Raising a lower bound with many small moment matrices: 5 electrons in 6 orbitals of the carbon dioxide anion with its O1–C and C–O3 bonds stretched to 3.00 Å

The carbon dioxide anion (CO₂⁻, SMILES O=[C][O-], with its heavy atoms numbered from the left), with its O1–C and C–O3 bonds stretched from 1.25 to 3.00 Å. It lies in the yz plane. We keep 5 electrons in 6 delocalized ROHF/6-31G* orbitals of the doublet, named by their main parts, and freeze the other 18. Filled in the mean field: 1 = s(C), 2 = σ(O1–C–O3). Half filled: 3 = pz(C). Empty: 4 = σ*(O1–C) − σ*(C–O3), 5 = σ*(O1–C) + σ*(C–O3), 6 = px(C).

Let a_p and b_p remove an up and a down electron from orbital p, and E_pq = a_p†a_q + b_p†b_q. Then H = Σ h_pq E_pq + ½ Σ (pq|rs) (E_pq E_rs − δ_qr E_ps) is defined by these rounded integrals, with h_pq = h_qp and (pq|rs) = (qp|rs) = (rs|pq). Any others are set to zero. That can drop small repulsion integrals, apart from their mean field, which we add to h. With that and the rounding, this H is only a model of the active space. Energies are in millihartree.
h11 = −2278, h22 = −1585, h33 = −1907, h44 = −756, h55 = −1053, h66 = −1971, h13 = 4, h14 = 107, h25 = 489, h34 = 111
(11|11) = 561, (11|22) = 427, (11|33) = 539, (11|44) = 190, (11|55) = 290, (11|66) = 562, (22|22) = 380, (22|33) = 401, (22|44) = 250, (22|55) = 307, (22|66) = 413, (33|33) = 557, (33|44) = 189, (33|55) = 278, (33|66) = 522, (44|44) = 444, (44|55) = 384, (44|66) = 185, (55|55) = 370, (55|66) = 282, (66|66) = 609
(12|12) = 80, (13|13) = 112, (14|14) = 5, (15|15) = 32, (16|16) = 116, (23|23) = 21, (24|24) = 77, (25|25) = 113, (26|26) = 20, (34|34) = 8, (35|35) = 10, (36|36) = 30, (45|45) = 261, (56|56) = 9
(11|13) = −4, (11|14) = −33, (11|25) = −157, (11|34) = −39, (22|13) = 4, (22|14) = −16, (22|25) = −88, (22|34) = −18, (33|13) = −4, (33|14) = −31, (33|25) = −141, (33|34) = −41, (44|13) = 16, (44|14) = 14, (44|25) = 99, (44|34) = 22, (55|13) = 8, (55|14) = 2, (55|25) = 28, (55|34) = 7, (66|13) = −3, (66|14) = −34, (66|25) = −152, (66|34) = −38
(12|15) = −48, (12|23) = 4, (12|24) = 14, (12|35) = 4, (12|45) = 34, (13|14) = −11, (13|25) = 8, (13|34) = −8, (14|25) = 19, (14|34) = 6, (15|24) = 5, (15|45) = 2, (16|46) = −11, (23|24) = 8, (23|35) = −11, (23|45) = 19, (24|35) = 13, (24|45) = 140, (25|34) = 24, (26|56) = −13, (35|45) = 21, (36|46) = −3

E₀ is the lowest energy of this finite-basis H for 5 electrons with total spin 1/2. ⟨H⟩ is linear in the moments γ_pq = ⟨E_pq⟩ and Γ(pq|rs) = ⟨E_pq E_rs⟩ − δ_qr γ_ps, the spin-free one- and two-electron reduced density matrices (RDMs). As H is real, we can take the state to be real, with γ_pq = γ_qp and Γ(pq|rs) = Γ(rs|pq) = Γ(qp|sr). Minimizing ⟨H⟩ over all values of the moments that meet a chosen set of necessary conditions is a semidefinite program, and gives a lower bound (the variational 2-RDM method, or bootstrap).

Our operators are the excitations E_pq, the triplet excitations M_pq = √6 b_p†a_q, the singlet pairs S_pq = b_q a_p + b_p a_q, the triplet pairs T_pq = √6 a_q a_p, the hole pairs S† and T†, and c_p = √2 a_p and c†. The square roots only clear fractions. Averaging a state over all directions of its spin leaves γ and Γ unchanged, so we always do so, for trial states too. Then γ and Γ determine the averages of our operators' products, through ⟨a_p†a_q⟩ = γ_pq/2, ⟨a_p†b_r†b_s a_q⟩ = [2Γ(pq|rs) + Γ(ps|rq)]/6 and ⟨a_p†a_r†a_s a_q⟩ = [Γ(pq|rs) − Γ(ps|rq)]/6, and the same with a and b exchanged.

The N-representability conditions that we impose are:
- Sum rules, two for the number of electrons and one for the total spin: Σ γ_pp = 5, Σ_r Γ(pq|rr) = 4γ_pq and Σ Γ(pq|qp) = −4.
- The square O†O has ⟨O†O⟩ ≥ 0 for every real combination O of the operators in a chosen basis, so that their moment matrix ⟨A†B⟩ is positive semidefinite. It has a block for each type of operator, and the constant 1 counts as type E. Complete blocks give the P (S, T), Q (S†, T†) and G (E, M) conditions.

For a cubic operator O, the three-body terms cancel in the anticommutator {O†, O} = O†O + OO†, which we take as its square. So ⟨{O†, O}⟩ ≥ 0 is one more condition on the same moments (Erdahl). Cubic operators in the basis get blocks of their own, with entries ⟨{A†, B}⟩. The blocks Ec and Ma hold the products E_pq c_r (spin 1/2) and M_pq a_r (spin 3/2), and if complete they give the T2 condition. Sc and Ta hold S_pq c_r (spin 1/2) and T_pq a_r (spin 3/2), and give T1. Not all are independent, as S_pq c_r + S_qr c_p + S_rp c_q = 0.

This H is small enough to diagonalize, so we do that first. To make a trial state, we take the main kets of the exact lowest state, and optimize and round their amplitudes. This trial state, which we don't normalize, gives an upper bound. In its kets, pq creates the singlet pair a_p†b_q† + a_q†b_p†, pp creates a_p†b_p†, and a lone p creates a_p†.
ψ = 200|11 22 6⟩ + 73|11 25 6⟩ − 66|11 55 6⟩ + 51|11 26 5⟩ − 43|11 34 6⟩ − 27|22 33 6⟩ − 19|11 33 6⟩ − 18|11 44 6⟩ − 15|11 36 4⟩ + 10|33 55 6⟩ − 7|14 25 6⟩ − 7|22 46 1⟩ + 7|33 56 2⟩ + 5|22 34 6⟩ − 5|22 55 6⟩ + 4|14 55 6⟩ − 4|25 33 6⟩ − 3|13 25 6⟩ + 3|33 44 6⟩ + 2|15 26 3⟩ + 2|16 24 5⟩ + |25 46 3⟩ − |26 45 1⟩
Its energy is U ≈ −5472.724, and its correlation energy, counted from its first ket, is 79. The orbitals hold 1.96, 1.57, 0.10, 0.07, 0.31 and 1.00 electrons, each rounded separately. By the gap we mean U minus the lower bound, and by a gain or loss a rise or fall of the lower bound. We also use E₀ to judge our progress and decide when to stop.

We start with every linear and quadratic operator in the basis. The bound is then −5496.59.

Small matrices are cheaper than large ones, so instead of enlarging that basis we now choose small sets of operators of one type, and require each set's own moment matrix to be positive semidefinite. Sets may overlap. A step can start a new set, extend one, or merge two, and its cost is the number of new entries below the diagonal. At each step we look for moves that would rule out the current minimizer, and shortlist them by cheap estimates that use ψ. We try each candidate by solving again, and keep the one that gains most for its cost. Those that we show or work through are picked afterwards: the best of each sort of move, and a random sample of the others. Choices are made before rounding, and ties or very near ties are broken arbitrarily. Gains, losses and computed bounds follow from the rounded gaps, so a very small gain or loss shows as zero. Moments, matrix entries, weights and other diagnostics are each rounded from unrounded values, so they can disagree in the last digits, or show as zero when small. Numbers are computed in floating point unless they are called proved. Proved bounds are rounded outwards, and the windows between them come from the printed numbers, as do percentages. By the minimizer we mean the optimal moments, taken near their analytic centre if they aren't unique.

Steps 1 to 3, showing only what we keep:
step | gap | choice | cost | gain
1 | 23.87 | start {E11c6, E16c1} | 1 | 2.32
2 | 21.55 | start {E11c3, E13c1} | 1 | 1.69
3 | 19.86 | add E46c1 to {E11c6, E16c1} | 2 | 0.94

The dual solution is a certificate: it writes ⟨H⟩ as the bound plus nonnegative terms, such as weighted squares. A term's slack is its value in ψ, so the slacks add up to the gap and show where the bound, or ψ, falls short. In a tight certificate, an operator's square can therefore have a large weight only if the operator nearly annihilates ψ. A certificate's split into squares isn't unique, so squares that we quote in different places can come from different splits.

Step 4. The gap is 18.92. We try 19 candidates, and show 5.
Slack in each block or other part of the certificate, leaving out any that rounds to zero: E 5.1, M 4.9, S 3.0, S† 3.1, T 1.9, Ec 0.9.
Terms with most slack, taking at most one from each block: the square of M55 + 0.71 M14 + 0.64 M44 + 0.42 M25 + … with weight 10 has 3.6; the square of E12 − 0.45 E15 + 0.41 E24 + 0.37 E45 + … with weight 46 has 3.5.
The minimizer has Γ(56|65) = 0.16 (0.04 in ψ; coefficient 9 in ⟨H⟩, counting every term with this moment) and Γ(46|64) = 0.11 (0.00 in ψ; coefficient 0 in ⟨H⟩). For A = M45a6 and B = M53a6,
⟨{A†, A}⟩ = 3γ44 − 2Γ(44|55) − 2Γ(44|66) − Γ(45|54) − Γ(46|64) + Γ(55|66) − Γ(56|65) = −0.02
⟨{A†, B}⟩ = −3Γ(35|45) = −0.19, ⟨{B†, B}⟩ = 3γ55 − 2Γ(33|55) + Γ(33|66) − Γ(35|53) − Γ(36|63) − 2Γ(55|66) − Γ(56|65) = 0.33
So O = A + 0.5B has ⟨{O†, O}⟩ = −0.13, against 0.18 in ψ.
candidate | a violated O | ⟨{O†, O}⟩ | in ψ | cost | gain
add E41c3 to {E11c3, E13c1} | E13c1 + 0.5 E11c3 + 0.1 E41c3 | −0.0086 | 0.012 | 2 | 0.25
add E43c1 to {E11c3, E13c1} | E13c1 + 0.5 E11c3 − 0.1 E43c1 | −0.019 | 0.013 | 2 | 0.43
start {M22a6, M33a6, M55a6} | M55a6 + 0.2 M22a6 + 0.1 M33a6 | −0.15 | 0.015 | 3 | 0.29
start {M45a6, M53a6} | M45a6 + 0.5 M53a6 | −0.13 | 0.18 | 1 | 0.04
start {S23c1, S35c1} | S35c1 − 0.8 S23c1 | −0.13 | 0.006 | 1 | 0.34
We start {S23c1, S35c1}.

Step 5. The gap is 18.58. We try 20 candidates, and show 8.
candidate | a violated O | ⟨{O†, O}⟩ | in ψ | cost | gain
add E43c1 to {E11c3, E13c1} | E13c1 + 0.5 E11c3 − 0.1 E43c1 | −0.014 | 0.013 | 2 | 0.31
add S24c1 to {S23c1, S35c1} | S35c1 − 0.9 S23c1 + 0.7 S24c1 | −0.11 | 0.010 | 2 | 0.27
start {M22a6, M33a6, M55a6} | M55a6 + 0.2 M22a6 + 0.1 M33a6 | −0.13 | 0.015 | 3 | 0.21
start {M25a6, M55a6} | M55a6 − 0.2 M25a6 | −0.11 | 0.033 | 1 | 0.13
start {M32a3, M52a5, M65a6} | M52a5 − 0.4 M65a6 + 0.2 M32a3 | −0.13 | 0.12 | 3 | 0.28
start {S22c5, S33c5, S34c5} | S22c5 + 0.3 S34c5 + 0.1 S33c5 | −0.27 | 0.15 | 3 | 0.20
start {S22c5, S34c5} | S22c5 + 0.3 S34c5 | −0.21 | 0.20 | 1 | 0.12
start {S26c1, S56c1} | S56c1 − 0.9 S26c1 | −0.074 | 0.20 | 1 | 0.29
We start {S26c1, S56c1}.

Step 6. The gap is 18.29. We try 20 candidates, and show 4.
The minimizer has Γ(13|31) = −0.49 (−0.06 in ψ; coefficient 112 in ⟨H⟩). For A = E13c1, B = E11c3 and C = E43c1,
⟨{A†, A}⟩ = 2γ11 − Γ(11|11) + Γ(11|33) + 2Γ(13|31) = 1.925
⟨{A†, B}⟩ = −γ11 − Γ(11|11) = −3.850, ⟨{B†, B}⟩ = 2γ11 + 2Γ(11|11) = 7.70
⟨{A†, C}⟩ = 2γ14 − Γ(11|14) + 2Γ(13|34) = 0.22, ⟨{B†, C}⟩ = −γ14 − Γ(11|14) − Γ(13|34) = −0.13, ⟨{C†, C}⟩ = 2γ44 + Γ(11|33) − Γ(11|44) + 2Γ(34|43) = 1.17
So O = A + 0.5B − 0.1C has ⟨{O†, O}⟩ = −0.019, against 0.013 in ψ.
candidate | a violated O | ⟨{O†, O}⟩ | in ψ | cost | gain
add E43c1 to {E11c3, E13c1} | E13c1 + 0.5 E11c3 − 0.1 E43c1 | −0.019 | 0.013 | 2 | 0.44
add S45c1 to {S23c1, S35c1} | S23c1 − S35c1 + 0.9 S45c1 | −0.11 | 0.044 | 2 | 0.38
start {M25a6, M55a6} | M55a6 − 0.2 M25a6 | −0.15 | 0.033 | 1 | 0.27
start {M33a5, M52a5, M62a6, M65a6} | M52a5 − 0.3 M65a6 + 0.2 M33a5 + 0.1 M62a6 | −0.19 | 0.087 | 6 | 0.77
We start {M25a6, M55a6}.

Step 7. The gap is 18.02. We try 25 candidates, and show 5.
candidate | a violated O | ⟨{O†, O}⟩ | in ψ | cost | gain
add E41c3 to {E11c3, E13c1} | E13c1 + 0.5 E11c3 + 0.1 E41c3 | −0.0084 | 0.012 | 2 | 0.28
add E43c1 to {E11c3, E13c1} | E13c1 + 0.5 E11c3 − 0.1 E43c1 | −0.021 | 0.013 | 2 | 0.51
add S24c1 to {S23c1, S35c1} | S23c1 − S35c1 − 0.8 S24c1 | −0.15 | 0.012 | 2 | 0.33
start {M11a4, M31a3} | M11a4 + 0.1 M31a3 | −0.028 | 0.010 | 1 | 0.18
start {M33a6, M44a6, M55a6} | M44a6 + 0.7 M55a6 + 0.2 M33a6 | −0.11 | 0.078 | 3 | 0.37
We add E43c1 to {E11c3, E13c1}.

Step 8. The gap is 17.51. We try 23 candidates, and show 5.
The minimizer has γ33 = 0.59 (0.10 in ψ). For A = S33c1 and B = S14c3,
⟨{A†, A}⟩ = 8 − 4γ11 − 8γ33 + 4Γ(11|33) + 4Γ(33|33) = 0.01
⟨{A†, B}⟩ = 2γ34 − 2Γ(11|34) − 2Γ(13|41) − 2Γ(33|34) = −0.090, ⟨{B†, B}⟩ = 4 − 2γ11 − 2γ33 − 2γ44 + Γ(11|33) + 2Γ(11|44) + 2Γ(14|41) + Γ(33|44) = 0.08
So O = A + 0.7B has ⟨{O†, O}⟩ = −0.077, against 0.042 in ψ.
candidate | a violated O | ⟨{O†, O}⟩ | in ψ | cost | gain
add S45c1 to {S23c1, S35c1} | S23c1 − S35c1 + 0.9 S45c1 | −0.12 | 0.044 | 2 | 0.35
start {M23a5, M53a5, M63a6} | M53a5 − 0.2 M23a5 + 0.1 M63a6 | −0.12 | 0.22 | 3 | 0.30
start {M42a5, M53a5} | M53a5 − 0.7 M42a5 | −0.10 | 0.34 | 1 | 0.23
start {S14c3, S33c1} | S33c1 + 0.7 S14c3 | −0.077 | 0.042 | 1 | 0.04
start {S22c5, S34c5, S55c2} | S22c5 + 0.3 S34c5 − 0.2 S55c2 | −0.24 | 0.19 | 3 | 0.17
We start {M42a5, M53a5}.

Step 9. The gap is 17.28. We try 24 candidates, and show 7.
candidate | a violated O | ⟨{O†, O}⟩ | in ψ | cost | gain
add S14c2 to {S23c1, S35c1} | S23c1 − S35c1 + 0.9 S14c2 | −0.11 | 0.025 | 2 | 0.35
add S14c5 to {S23c1, S35c1} | S35c1 − 0.9 S23c1 + 0.7 S14c5 | −0.049 | 0.034 | 2 | 0.20
add S45c1 to {S23c1, S35c1} | S23c1 − S35c1 + 0.9 S45c1 | −0.12 | 0.044 | 2 | 0.40
start {M22a6, M33a6, M44a6, M55a6} | M44a6 + 0.9 M55a6 + 0.3 M33a6 + 0.2 M22a6 | −0.22 | 0.040 | 6 | 1.08
start {S22c5, S34c5} | S22c5 + 0.3 S34c5 | −0.13 | 0.20 | 1 | 0.03
start {S22c5, S34c5, S55c2} | S22c5 + 0.3 S34c5 − 0.2 S55c2 | −0.19 | 0.19 | 3 | 0.08
start {S33c1, S34c1} | S33c1 − 0.4 S34c1 | −0.049 | 0.033 | 1 | 0.02
We add S45c1 to {S23c1, S35c1}.

Step 10. The gap is 16.88. We try 22 candidates, and show 8.
The minimizer has Γ(35|53) = 0.11 (−0.01 in ψ; coefficient 10 in ⟨H⟩) and γ55 = 0.282 (0.309 in ψ). For A = M55a6, B = M33a6 and C = M25a6,
⟨{A†, A}⟩ = 3γ55 − 3Γ(55|55) − Γ(55|66) − 2Γ(56|65) = 0.073
⟨{A†, B}⟩ = −Γ(33|55) − 2Γ(35|53) = −0.33, ⟨{B†, B}⟩ = 3γ33 − 3Γ(33|33) − Γ(33|66) − 2Γ(36|63) = 1.80
⟨{A†, C}⟩ = 3γ25 − 3Γ(25|55) − 2Γ(25|66) − Γ(26|65) = 0.43, ⟨{B†, C}⟩ = −2Γ(23|35) − Γ(25|33) = −0.33, ⟨{C†, C}⟩ = 3γ22 − 2Γ(22|55) − 2Γ(22|66) − Γ(25|52) − Γ(26|62) + Γ(55|66) − Γ(56|65) = 2.53
So O = A + 0.2B − 0.1C has ⟨{O†, O}⟩ = −0.035, against 0.032 in ψ.
candidate | a violated O | ⟨{O†, O}⟩ | in ψ | cost | gain
add M33a6 to {M25a6, M55a6} | M55a6 + 0.2 M33a6 − 0.1 M25a6 | −0.035 | 0.032 | 2 | 0.24
add M63a6 to {M42a5, M53a5} | M53a5 − 0.7 M42a5 + 0.2 M63a6 | −0.061 | 0.31 | 2 | 0.21
start {M11a3, M11a4} | M11a4 + 0.6 M11a3 | −0.023 | 0.010 | 1 | 0.06
start {M11a4, M61a6} | M11a4 + 0.1 M61a6 | −0.028 | 0.024 | 1 | 0.16
start {M22a6, M33a6, M44a6, M55a6} | M44a6 + 0.9 M55a6 + 0.3 M33a6 + 0.2 M22a6 | −0.19 | 0.040 | 6 | 0.86
start {M42a5, M43a4, M53a5, M63a6} | M53a5 − 0.6 M42a5 + 0.6 M43a4 + 0.2 M63a6 | −0.12 | 0.33 | 6 | 0.49
start {S11c3, S22c1, S25c1, S55c1} | S25c1 − 0.6 S55c1 − 0.5 S22c1 − 0.1 S11c3 | −0.12 | 0.086 | 6 | 0.26
start {S22c5, S33c5, S34c5} | S22c5 + 0.3 S34c5 + 0.1 S33c5 | −0.10 | 0.15 | 3 | 0.02
We start {M11a4, M61a6}.

Step 11. The gap is 16.72. We try 21 candidates, and show 4.
The minimizer has γ55 = 0.279 (0.309 in ψ) and Γ(56|65) = 0.071 (0.043 in ψ; coefficient 9 in ⟨H⟩). For A = M55a6, B = M25a6 and C = M33a6,
⟨{A†, A}⟩ = 3γ55 − 3Γ(55|55) − Γ(55|66) − 2Γ(56|65) = 0.075
⟨{A†, B}⟩ = 3γ25 − 3Γ(25|55) − 2Γ(25|66) − Γ(26|65) = 0.44, ⟨{B†, B}⟩ = 3γ22 − 2Γ(22|55) − 2Γ(22|66) − Γ(25|52) − Γ(26|62) + Γ(55|66) − Γ(56|65) = 2.60
⟨{A†, C}⟩ = −Γ(33|55) − 2Γ(35|53) = −0.34, ⟨{B†, C}⟩ = −2Γ(23|35) − Γ(25|33) = −0.34, ⟨{C†, C}⟩ = 3γ33 − 3Γ(33|33) − Γ(33|66) − 2Γ(36|63) = 1.88
So O = A − 0.15B + 0.1C has ⟨{O†, O}⟩ = −0.038, against 0.025 in ψ.
candidate | a violated O | ⟨{O†, O}⟩ | in ψ | cost | gain
add M33a6 to {M25a6, M55a6} | M55a6 − 0.15 M25a6 + 0.1 M33a6 | −0.038 | 0.025 | 2 | 0.26
start {M33a6, M44a6} | M44a6 + 0.1 M33a6 | −0.047 | 0.070 | 1 | 0.11
start {M33a6, M44a6, M55a6} | M44a6 + 0.6 M55a6 + 0.2 M33a6 | −0.11 | 0.070 | 3 | 0.50
start {S22c1, S25c1, S55c1} | S25c1 − 0.6 S55c1 − 0.5 S22c1 | −0.10 | 0.10 | 3 | 0.16
We start {M33a6, M44a6, M55a6}.

Step 12. The gap is 16.22. We try 20 candidates, and show 8.
The minimizer has Γ(25|52) = 0.09 (0.01 in ψ; coefficient 113 in ⟨H⟩) and Γ(26|62) = −0.33 (−0.84 in ψ; coefficient 20 in ⟨H⟩). For A = M55a6, B = M22a6 and C = M33a6,
⟨{A†, A}⟩ = 3γ55 − 3Γ(55|55) − Γ(55|66) − 2Γ(56|65) = 0.090
⟨{A†, B}⟩ = −Γ(22|55) − 2Γ(25|52) = −0.285, ⟨{B†, B}⟩ = 3γ22 − 3Γ(22|22) − Γ(22|66) − 2Γ(26|62) = 0.96
⟨{A†, C}⟩ = −Γ(33|55) − 2Γ(35|53) = −0.32, ⟨{B†, C}⟩ = −Γ(22|33) − 2Γ(23|32) = 0.12, ⟨{C†, C}⟩ = 3γ33 − 3Γ(33|33) − Γ(33|66) − 2Γ(36|63) = 2.00
So O = A + 0.3B + 0.1C has ⟨{O†, O}⟩ = −0.031, against 0.0079 in ψ.
candidate | a violated O | ⟨{O†, O}⟩ | in ψ | cost | gain
merge {M25a6, M55a6} and {M33a6, M44a6, M55a6} | M55a6 + 0.4 M44a6 − 0.2 M25a6 + 0.2 M33a6 | −0.043 | 0.034 | 2 | 0.42
add E52c1 to {E11c3, E13c1, E43c1} | E13c1 + 0.5 E11c3 − 0.1 E43c1 + 0.05 E52c1 | −0.0072 | 0.015 | 3 | 0.19
add M63a6 to {M42a5, M53a5} | M53a5 − 0.7 M42a5 + 0.2 M63a6 | −0.060 | 0.31 | 2 | 0.19
add M22a6 to {M33a6, M44a6, M55a6} | M55a6 + 0.3 M22a6 + 0.1 M33a6 | −0.031 | 0.0079 | 3 | 0.47
start {M11a5, M12a4} | M11a5 + 0.1 M12a4 | −0.018 | 0.016 | 1 | 0.08
start {M22a3, M42a5, M53a5, M63a6} | M53a5 − 0.5 M42a5 − 0.2 M22a3 + 0.2 M63a6 | −0.086 | 0.29 | 6 | 0.29
start {M32a3, M52a5, M65a6} | M52a5 − 0.4 M65a6 + 0.2 M32a3 | −0.089 | 0.12 | 3 | 0.10
start {M33a5, M52a5, M65a6} | M52a5 − 0.3 M65a6 + 0.2 M33a5 | −0.11 | 0.091 | 3 | 0.30
We merge {M25a6, M55a6} and {M33a6, M44a6, M55a6}.

Step 13. The gap is 15.80. We try 22 candidates, and show 7.
The minimizer has Γ(11|22) = 2.67 (3.07 in ψ). For A = S12c5, B = S55c1 and C = S22c1,
⟨{A†, A}⟩ = 4 − 2γ11 − 2γ22 − 2γ55 + 2Γ(11|22) + Γ(11|55) + 2Γ(12|21) + Γ(22|55) = 0.079
⟨{A†, B}⟩ = 2γ25 − 2Γ(11|25) − 2Γ(12|51) − 2Γ(25|55) = 0.160, ⟨{B†, B}⟩ = 8 − 4γ11 − 8γ55 + 4Γ(11|55) + 4Γ(55|55) = 0.59
⟨{A†, C}⟩ = 2γ25 + 2Γ(12|51) − 2Γ(22|25) = −0.580, ⟨{B†, C}⟩ = 4Γ(25|25) = −1.42, ⟨{C†, C}⟩ = 8 − 4γ11 − 8γ22 + 4Γ(11|22) + 4Γ(22|22) = 3.92
So O = A + 0.5B + 0.3C has ⟨{O†, O}⟩ = −0.035, against 0.11 in ψ.
candidate | a violated O | ⟨{O†, O}⟩ | in ψ | cost | gain
add M31a3 to {M11a4, M61a6} | M11a4 + 0.1 M31a3 + 0.1 M61a6 | −0.014 | 0.026 | 2 | 0.19
start {M11a2, M11a5, M12a4} | M11a5 + 0.6 M11a2 + 0.2 M12a4 | −0.049 | 0.024 | 3 | 0.17
start {M11a5, M12a4, M21a3} | M11a5 − 0.2 M21a3 + 0.1 M12a4 | −0.045 | 0.010 | 3 | 0.26
start {M11a5, M21a3} | M11a5 − 0.2 M21a3 | −0.029 | 0.014 | 1 | 0.10
start {M33a5, M44a5, M52a5, M65a6} | M52a5 + 0.4 M44a5 + 0.3 M33a5 − 0.3 M65a6 | −0.17 | 0.079 | 6 | 0.45
start {S12c5, S22c1, S55c1} | S12c5 + 0.5 S55c1 + 0.3 S22c1 | −0.035 | 0.11 | 3 | 0.12
start {S22c1, S25c1, S55c1} | S25c1 − 0.6 S55c1 − 0.5 S22c1 | −0.076 | 0.10 | 3 | 0.09
We start {M11a5, M21a3}.

Step 14. The gap is 15.70. We try 23 candidates, and show 6.
candidate | a violated O | ⟨{O†, O}⟩ | in ψ | cost | gain
add E51c2 to {E11c3, E13c1, E43c1} | E13c1 + 0.5 E11c3 − 0.1 E43c1 − 0.04 E51c2 | −0.0039 | 0.015 | 3 | 0.14
add M63a6 to {M42a5, M53a5} | M53a5 − 0.7 M42a5 + 0.2 M63a6 | −0.054 | 0.31 | 2 | 0.11
add M31a3 to {M11a4, M61a6} | M11a4 + 0.1 M31a3 + 0.1 M61a6 | −0.015 | 0.026 | 2 | 0.17
start {M33a5, M44a5, M52a5, M65a6} | M52a5 + 0.4 M44a5 − 0.4 M65a6 + 0.3 M33a5 | −0.19 | 0.11 | 6 | 0.46
start {S22c5, S33c5, S34c5} | S22c5 + 0.3 S34c5 + 0.2 S33c5 | −0.14 | 0.22 | 3 | 0.02
start {S25c1, S33c1} | S33c1 + 0.4 S25c1 | −0.035 | 0.026 | 1 | 0.01
We add M31a3 to {M11a4, M61a6}.

Step 15. The gap is 15.53. We try 22 candidates, and show 6.
candidate | a violated O | ⟨{O†, O}⟩ | in ψ | cost | gain
add E14c6 to {E11c6, E16c1, E46c1} | E16c1 + 0.5 E11c6 − 0.1 E46c1 − 0.04 E14c6 | −0.0034 | 0.015 | 3 | 0.15
add E15c2 to {E11c3, E13c1, E43c1} | E13c1 + 0.5 E11c3 + 0.1 E15c2 − 0.07 E43c1 | −0.0042 | 0.012 | 3 | 0.17
add M51a5 to {M11a4, M31a3, M61a6} | M11a4 + 0.2 M51a5 + 0.1 M31a3 + 0.1 M61a6 | −0.019 | 0.031 | 3 | 0.26
start {M33a5, M44a5, M52a5, M65a6} | M52a5 + 0.4 M44a5 − 0.4 M65a6 + 0.3 M33a5 | −0.18 | 0.11 | 6 | 0.45
start {S14c6, S36c1} | S36c1 + 0.3 S14c6 | −0.011 | 0.021 | 1 | 0.04
start {S22c5, S34c5, S55c2} | S22c5 + 0.3 S34c5 − 0.3 S55c2 | −0.14 | 0.20 | 3 | 0.03
We add M51a5 to {M11a4, M31a3, M61a6}.

Step 16. The gap is 15.27. We try 23 candidates, and show 4.
candidate | a violated O | ⟨{O†, O}⟩ | in ψ | cost | gain
add E15c2 to {E11c3, E13c1, E43c1} | E13c1 + 0.5 E11c3 + 0.1 E15c2 − 0.06 E43c1 | −0.0047 | 0.012 | 3 | 0.18
add E51c2 to {E11c3, E13c1, E43c1} | E13c1 + 0.5 E11c3 − 0.07 E43c1 − 0.04 E51c2 | −0.0037 | 0.014 | 3 | 0.13
add M22a6 to {M25a6, M33a6, M44a6, M55a6} | M55a6 + 0.2 M22a6 − 0.1 M25a6 + 0.1 M33a6 | −0.015 | 0.018 | 4 | 0.21
start {M33a5, M44a5, M52a5, M65a6} | M52a5 + 0.4 M44a5 + 0.3 M33a5 − 0.3 M65a6 | −0.18 | 0.079 | 6 | 0.52
We start {M33a5, M44a5, M52a5, M65a6}.

Step 17. The gap is 14.75. We try 22 candidates, and show 7.
candidate | a violated O | ⟨{O†, O}⟩ | in ψ | cost | gain
add E14c6 to {E11c6, E16c1, E46c1} | E16c1 + 0.5 E11c6 − 0.1 E46c1 − 0.04 E14c6 | −0.0032 | 0.015 | 3 | 0.15
add E15c2 to {E11c3, E13c1, E43c1} | E13c1 + 0.5 E11c3 + 0.07 E15c2 − 0.06 E43c1 | −0.0036 | 0.011 | 3 | 0.13
add E52c1 to {E11c3, E13c1, E43c1} | E13c1 + 0.5 E11c3 − 0.06 E43c1 + 0.05 E52c1 | −0.0056 | 0.014 | 3 | 0.14
add M22a6 to {M25a6, M33a6, M44a6, M55a6} | M55a6 + 0.9 M44a6 + 0.3 M22a6 + 0.3 M33a6 | −0.041 | 0.027 | 4 | 0.24
add M12a4 to {M11a5, M21a3} | M11a5 + 0.1 M12a4 − 0.1 M21a3 | −0.013 | 0.011 | 2 | 0.08
start {S14c3, S33c1} | S33c1 + 0.9 S14c3 | −0.10 | 0.044 | 1 | 0.08
start {S25c1, S33c1, S55c1} | S33c1 + 0.4 S25c1 − 0.2 S55c1 | −0.052 | 0.051 | 3 | 0.03
We start {S14c3, S33c1}.

Steps 18 to 22, showing only what we keep:
step | gap | choice | cost | gain
18 | 14.67 | add M22a6 to {M25a6, M33a6, M44a6, M55a6} | 4 | 0.22
19 | 14.45 | start {M11a2, M11a5, M12a4, M31a2} | 6 | 0.32
20 | 14.13 | add E15c2 to {E11c3, E13c1, E43c1} | 3 | 0.21
21 | 13.92 | start {S12c5, S22c1, S22c4} | 3 | 0.18
22 | 13.74 | add S66c1 to {S14c3, S33c1} | 2 | 0.13

We stop here to keep the program small. We end with 12 sets and 49 entries, for which the bound is −5486.33 and the gap is 13.61:
set | loss if removed
E11c6, E16c1, E46c1 | 2.34
E11c3, E13c1, E15c2, E43c1 | 1.73
M42a5, M53a5 | 0.00
M11a5, M21a3 | 0.00
M11a4, M31a3, M51a5, M61a6 | 0.78
M33a5, M44a5, M52a5, M65a6 | 0.49
M22a6, M25a6, M33a6, M44a6, M55a6 | 1.47
M11a2, M11a5, M12a4, M31a2 | 0.56
S26c1, S56c1 | 0.34
S23c1, S35c1, S45c1 | 0.32
S12c5, S22c1, S22c4 | 0.26
S14c3, S33c1, S66c1 | 0.25
Merging all the sets of each type would take 266 entries and leave a gap of 13.43.

Completing every cubic block would leave a gap of 6.14.

The sum-of-squares certificate for the conditions that we chose, rounded to rational numbers and verified in exact arithmetic, proves E₀ ≥ −5486.34. These are some of its main squares:
weight | operator | slack
99 | E44 + 0.85 E55 + 0.68 E25 − 1.61 + … | 0.8
51 | E16c1 + 0.5 E11c6 − 0.09 E46c1 | 0.7
43 | E13c1 + 0.5 E11c3 + 0.06 E15c2 − 0.06 E43c1 | 0.5
12 | S12c5 + 0.12 S22c1 + 0.12 S22c4 | 1.0
6.2 | S56c1 − 0.76 S26c1 | 0.8
5.6 | M52a5 + 0.46 M44a5 − 0.35 M65a6 + 0.3 M33a5 | 0.5
To see why E16c1 and E11c6 go together, note that E16c1|11 22 6⟩ = −0.5 E11c6|11 22 6⟩. So this ket of ψ is annihilated by E16c1 + 0.5 E11c6. Its square averages to 0.007 in ψ, against 2.0 for E16c1 alone.
Note that (E13c1)†|11 22 6⟩ = −0.5 (E11c3)†|11 22 6⟩. So this ket of ψ is annihilated by the adjoint of E13c1 + 0.5 E11c3. Its square averages to 0.011 in ψ, against 2.0 for E13c1 alone.
Note that S56c1|11 25 6⟩ = S26c1|11 22 6⟩ and S56c1|11 26 5⟩ = S26c1|11 22 6⟩. In ψ, |11 25 6⟩, |11 26 5⟩ and |11 22 6⟩ have amplitudes 73, 51 and 200, so they cancel in S56c1 − 0.62 S26c1. Its square averages to 0.12 in ψ, against 0.73 for S56c1 alone.

With the trial state, we have proved −5486.34 ≤ E₀ ≤ −5472.72, a window of 13.62, or 17% of ψ's correlation energy. Our earlier diagonalization gave E₀ ≈ −5473.17, so the lower bound is off by 13.17 and the upper by 0.45.